Bounds on the spin states of a dimer of σ-, π- and δ-bonded ions with four electrons

The cluster has eight orbitals and four electrons, with model parameters in eV:
- ions A and B: orbitals σ, π, π′ and δ at ε = 0, with π, π′ and δ raised by 0.5; U = 1.5, J = 0.3
Each atom has Σ εᵢnᵢ + U Σ nᵢ↑nᵢ↓, plus Kanamori's (U − 5J/2)nᵢnⱼ − 2J Sᵢ·Sⱼ + J(c†ᵢ↑c†ᵢ↓cⱼ↓cⱼ↑ + h.c.) for each pair of its orbitals. The hopping −t Σσ (c†ᵢσ cⱼσ + h.c.) has t = 0.4 for A(σ)–B(σ); t = 0.2 for A(π)–B(π) and A(π′)–B(π′); t = 0.05 for A(δ)–B(δ).

E(S) is this finite model's lowest energy with total spin S, measured from 2.2 eV, the rounded minimum without hopping. Which spin is lowest, and how much of the Hilbert space does a proof need?

Bounds are rounded outwards (lower ones down, upper ones up, after a tiny safety margin that can shift even round values). Unless stated otherwise, differences and percentages come from the printed numbers.

Write n(s) for an atom with n electrons and spin s. The atomic multiplets used below are
- A and B: 0(0) at 0; 1(1/2) at 0 and 0.5; 2(1) at 1.1 and 1.6; 2(0) at 1.346, 1.7, 2.2 and 3.254; 3(3/2) at 2.8; 3(1/2) at 3.374, 3.7 and 4.926; 4(1) at 6.017; 4(0) at 6.617

Sort the states of spin S into classes by the multiplet on each atom, merging classes that differ by a symmetry of the bond pattern. If a state's parts have lengths xₖ, then ⟨H⟩ ≥ Σ fₖxₖ² − 2Σ τₖₗxₖxₗ, where fₖ is class k's atomic energy and τₖₗ, for l < k, is the norm of the hopping between two classes. So this comparison matrix's lowest eigenvalue bounds E(S) from below. H also conserves the parity of the electron count in each of {A(σ), B(σ)}, {A(π), B(π)}, {A(π′), B(π′)} and {A(δ), B(δ)}, so each parity sector can have its own matrix, and E(S) is at least the least of their bounds. Numerically a lowest state lies in (even, odd, odd, even) for S = 0, 1 and 2. There the matrix has 12 classes for S = 0, 14 classes for S = 1 and four classes for S = 2, of which the table lists the main ones.

class | A B | f | τ to earlier rows, S = 0 | τ to earlier rows, S = 1 | τ to earlier rows, S = 2 | x² at the bound, S = 1 | true weight
1 | 2(1) 2(1) | 0 | – | – | – | 0.520 | 0.549
2 | 2(1) 2(0) | 0.6 | no such state | – | no such state | 0.103 | 0.088
3 | 3(3/2) 1(1/2) | 0.6 | no such state | 0.231 to 1, 0.231 to 2 | 0.400 to 1 | 0.145 | 0.158
4 | 2(1) 2(0) | 0.746 | no such state | 0.443 to 3 | no such state | 0.075 | 0.073
5 | 2(0) 2(0) | 1.2 | – | no such state | no such state | – | –
6 | 2(0) 2(0) | 1.346 | – | no such state | no such state | – | –
7 | 3(1/2) 1(1/2) | 1.5 | 0.346 to 1, 0.346 to 5, 0.542 to 6 | 0.283 to 1, 0.327 to 2, 0.313 to 4 | no such state | 0.047 | 0.022
8 | 2(1) 2(0) | 1.6 | no such state | – | no such state | 0.0005 | 0.00002
9 | 3(1/2) 1(1/2) | 1.674 | 0.664 to 1, 0.383 to 5, 0.288 to 6 | 0.542 to 1, 0.542 to 2, 0.288 to 4, 0.0819 to 8 | no such state | 0.099 | 0.101
10 | 2(1) 2(0) | 2.654 | no such state | 0.131 to 3, 0.0928 to 7, 0.0454 to 9 | no such state | 0.001 | 0.0008
11 | 3(1/2) 1(1/2) | 3.226 | 0.198 to 1, 0.114 to 5, 0.0459 to 6 | 0.161 to 1, 0.161 to 2, 0.0459 to 4, 0.275 to 8, 0.341 to 10 | no such state | 0.003 | 0.003
12 | 2(0) 2(0) | 3.254 | 0.161 to 7, 0.0454 to 9, 0.341 to 11 | no such state | no such state | – | –
13 | 4(1) 0(0) | 3.817 | no such state | 0.445 to 3, 0.315 to 7, 0.276 to 9, 0.0266 to 11 | no such state | 0.006 | 0.005
14 | 4(0) 0(0) | 4.417 | 0.545 to 7, 0.276 to 9, 0.0266 to 11 | no such state | no such state | – | –
the rest | … | … | … | … | … | 0.0004 | 0.0002

With their entries unrounded, the whole matrices' lowest eigenvalues are at least −0.367, −0.456 and −0.201. Next, keep all states below a cut in f. Alone they give an upper bound. Keeping their coupling to the rest, whose own block is replaced by floors from its comparison matrix, gives a lower bound. For S = 1 the cuts keep 63, 330 and 378 of 378 states. The last row is a verified diagonalization, and the others took 1.1 s in all.

method | E(0) | E(1) | E(2)
classes by charge alone | ≥ −0.634 | ≥ −0.821 | ≥ −0.532
classes by multiplet | ≥ −0.413 | ≥ −0.479 | ≥ −0.201
classes by multiplet and parity | ≥ −0.404 | ≥ −0.456 | ≥ −0.201
cut at 1 eV | [−0.404, 0.001] | [−0.456, −0.125] | [−0.201, −0.199]
cut at 3 eV | [−0.356, −0.332] | [−0.401, −0.367] | [−0.201, −0.199]
cut at 6 eV | [−0.355, −0.354] | [−0.401, −0.400] | [−0.201, −0.199]
all states | [−0.3547, −0.3546] | [−0.4001, −0.4000] | [−0.2001, −0.1999]

For S = 1 the multiplet bound in the sector shown misses the last row's upper end by 0.056 eV, or 14% of |E(1)|, which measures the gain from hopping. Making the true state's couplings between classes all negative accounts for 1% of the unrounded slack; that part is interference around loops of classes. The ground state is a triplet, and the singlet is 45.3 to 45.5 meV higher. Given its upper bound, the rows down to the cut at 3 eV already exclude the other spins shown.

With every hopping scaled, the bound by multiplet and parity and a numerical eigenvector give these brackets.

factor | E(0) | E(1) | E(2) | width/|E(1)|
0.25 | [−0.0246, −0.0222] | [−0.0215, −0.0189] | [−0.01623, −0.01622] | 14%
0.5 | [−0.100, −0.089] | [−0.097, −0.084] | [−0.06056, −0.06055] | 15%
1.5 | [−0.869, −0.756] | [−0.974, −0.870] | [−0.433, −0.402] | 12%
2 | [−1.425, −1.237] | [−1.546, −1.395] | [−0.840, −0.795] | 11%